A moment hierarchy for spins 5/2 on an 11-site fragment of the triangular lattice

All 11 sites have spin s = 5/2. H = Σ J Sᵢ·Sⱼ over 18 bonds:
J = 1 on the path 4–5–…–8, 1–2, 1–4, 2–3, 2–4, 2–5, 3–5, 4–6, 6–8, 7–9, 7–10, 8–10, 8–11, 9–10, 10–11
It has 3.6×10⁸ states and 8 site symmetries. Enclose its ground-state energy E₀.

Bounds are rounded outwards (lower ones down, upper ones up). Gaps and percentages come from the printed bounds.

Luttinger–Tisza. As a matrix, J + diag(μ) ⪰ 0 for μ = 1 on {1,3,9,11} and 2 on {2,4…8,10}. Then H + ½Σ μSᵢ² is a sum of squares, and E₀ ≥ −½Σ μ s(s+1) = −½(4×1×8.75 + 7×2×8.75) ≥ −78.750. With s² instead, unentangled states have ⟨H⟩ ≥ −56.250.

Or split H into solvable pieces and their symmetry images, and add up the minima. S(A) sums the spins on the sites A:
  0.5 S(1,2,4)² ≥ 0.5×(1/2)×(3/2) = 0.375; likewise S(2,3,5)², S(7,9,10)² and S(8,10,11)²
  0.5 S(4,5,6)² ≥ 0.5×(1/2)×(3/2) = 0.375; likewise S(6,7,8)²
Subtract the squares' s(s+1) terms, 9×8.75 = 78.75. So E₀ ≥ 4×0.375 + 2×0.375 − 78.75 = −76.5. Luttinger–Tisza's optimum would make 0.5 S(4,5,6)² ≈ 0.00, below its minimum.

From above, couple spins of sizes a and b to c (a ⊗ b → c), step by step. In a coupled state Sᵢ acts as gᵢS(A) (projection theorem), with g = 1 at first. Joining A to B adds the energy K times the product S(A)·S(B), where K = Σ J gᵢgⱼ over the bonds between them:
  Align S(1,5) to 5: g = 1/2.
  Align S(3,4) to 5: g = 1/2.
  Align S(7,11) to 5: g = 1/2.
  Align S(8,9) to 5: g = 1/2.
  S(7,11) with S(8,9), 5 ⊗ 5 → 5: product (30 − 30 − 30)/2 = −15, K = 3×1×(1/2)×(1/2) = 0.75, energy −11.25; g scales by 1/2 and 1/2.
  S(1,5) with S(3,4), 5 ⊗ 5 → 5: product (30 − 30 − 30)/2 = −15, K = 3×1×(1/2)×(1/2) = 0.75, energy −11.25; g scales by 1/2 and 1/2.
  S(7,8,9,11) with S₁₀, 5 ⊗ 5/2 → 5/2: product (8.75 − 30 − 8.75)/2 = −15, K = 4×1×(1/4) = 1, energy −15; g scales by (30 − 15)/8.75 = 12/7 and −5/7.
  S(1,3,4,5) with S₂, 5 ⊗ 5/2 → 5/2: product (8.75 − 30 − 8.75)/2 = −15, K = 4×1×(1/4) = 1, energy −15; g scales by (30 − 15)/8.75 = 12/7 and −5/7.
  S(1…5) with S(7…11), 5/2 ⊗ 5/2 → 5: product (30 − 8.75 − 8.75)/2 = 6.25, K = 0, energy 0; g scales by 1/2 and 1/2.
  S(1…5,7…11) with S₆, 5 ⊗ 5/2 → 5/2: product (8.75 − 30 − 8.75)/2 = −15, K = 4×1×(3/14) = 6/7, energy −90/7.
So E₀ ≤ −2×11.25 − 2×15 − 90/7 = −915/14, with S = 5/2.

Matrix-product states of spin 5/2 keeping 10, 30, 100 and 300 multiplets (8 s) certify E₀ ≤ −66.225, −66.835, −67.378 and −67.378. From below, minimize ⟨H⟩ over moments that obey ⟨O†O⟩ ≥ 0 for O in a growing span of operators, and two commutator conditions that any ground state meets. Quadratics are Sᵢ·Sⱼ, Sᵢ×Sⱼ and the symmetric traceless tensors SᵢᵃSⱼᵇ (also with i = j). Gaps are relative to the best trial energy, −67.378:
  the identity and the 11 spins, which is Luttinger–Tisza with the best μ (15 moments, <0.1 s): E₀ ≥ −78.750, gap 17%
  + quadratics on the 18 bonds (127 moments, <0.1 s): E₀ ≥ −70.345, gap 4.4%
  + quadratics on 34 pairs within distance 2 (241 moments, <0.1 s): E₀ ≥ −69.660, gap 3.4%
  + quadratics on all 55 pairs (298 moments, 0.1 s): E₀ ≥ −69.508, gap 3.2%
  + ⟨[H, Sᵢ·Sⱼ×Sₖ]⟩ = 0 (298 moments, 0.1 s): E₀ ≥ −69.412, gap 3.0%
  + ⟨[O†, [H, O]]⟩ ≥ 0 (298 moments, 0.6 s): E₀ ≥ −69.103, gap 2.6%
  + Sᵢ(Sⱼ·Sₖ) and Sᵢ·Sⱼ×Sₖ on connected sites (1159 moments, 1 s): E₀ ≥ −67.982, gap 0.90%
So −6.1802 ≤ E₀/11 ≤ −6.1252. Entanglement gains at least −56.25 + 67.378 = 11.128, and the enclosure's width, 0.604, is 5.4% of that.

The quadratics gain 9.242 in reaching −69.508. That bound falls to −70.630 (12% of the gain lost) without Sᵢ·Sⱼ, falls to −77.991 (92% of the gain lost) without Sᵢ×Sⱼ and falls to −69.545 (under 1% of the gain lost) without the tensors.

Uncertified mean ⟨Sᵢ·Sⱼ⟩ in the last relaxation (trial state in brackets), for 36 of the 55 pairs:
  distance 1: −4.28 (−4.33) on 4 pairs like 1–2, −4.84 (−4.20) on 4 pairs like 1–4, −2.42 (−2.89) on 4 pairs like 2–4, −3.35 (−3.54) on 2 pairs like 4–5, −3.79 (−3.66) on 4 pairs like 4–6
  distance 2: −1.35 (−1.90) on 2 pairs like 1–3, 4.47 (5.26) on 4 pairs like 1–5
  distance 3: 0.32 (0.94) on 8 pairs like 1–7
  distance 4: −0.68 (1.15) on 4 pairs like 1–9
The pieces' gap of 14% arises as the trial state's unrounded correlations give 0.5 S(1,2,4)² ≈ 1.7 against 0.375 and 0.5 S(4,5,6)² ≈ 2.3 against 0.375.

With ⟨H⟩ at most the trial energy, quadratics and commutators certify that in any ground state ⟨Sᵢ·Sⱼ⟩, averaged over the 4 pairs like 2–4, is in [−3.98, 0.28], which leaves its sign open. Likewise S(S+1) ≤ 30.6, so the total spin is at most 9/2.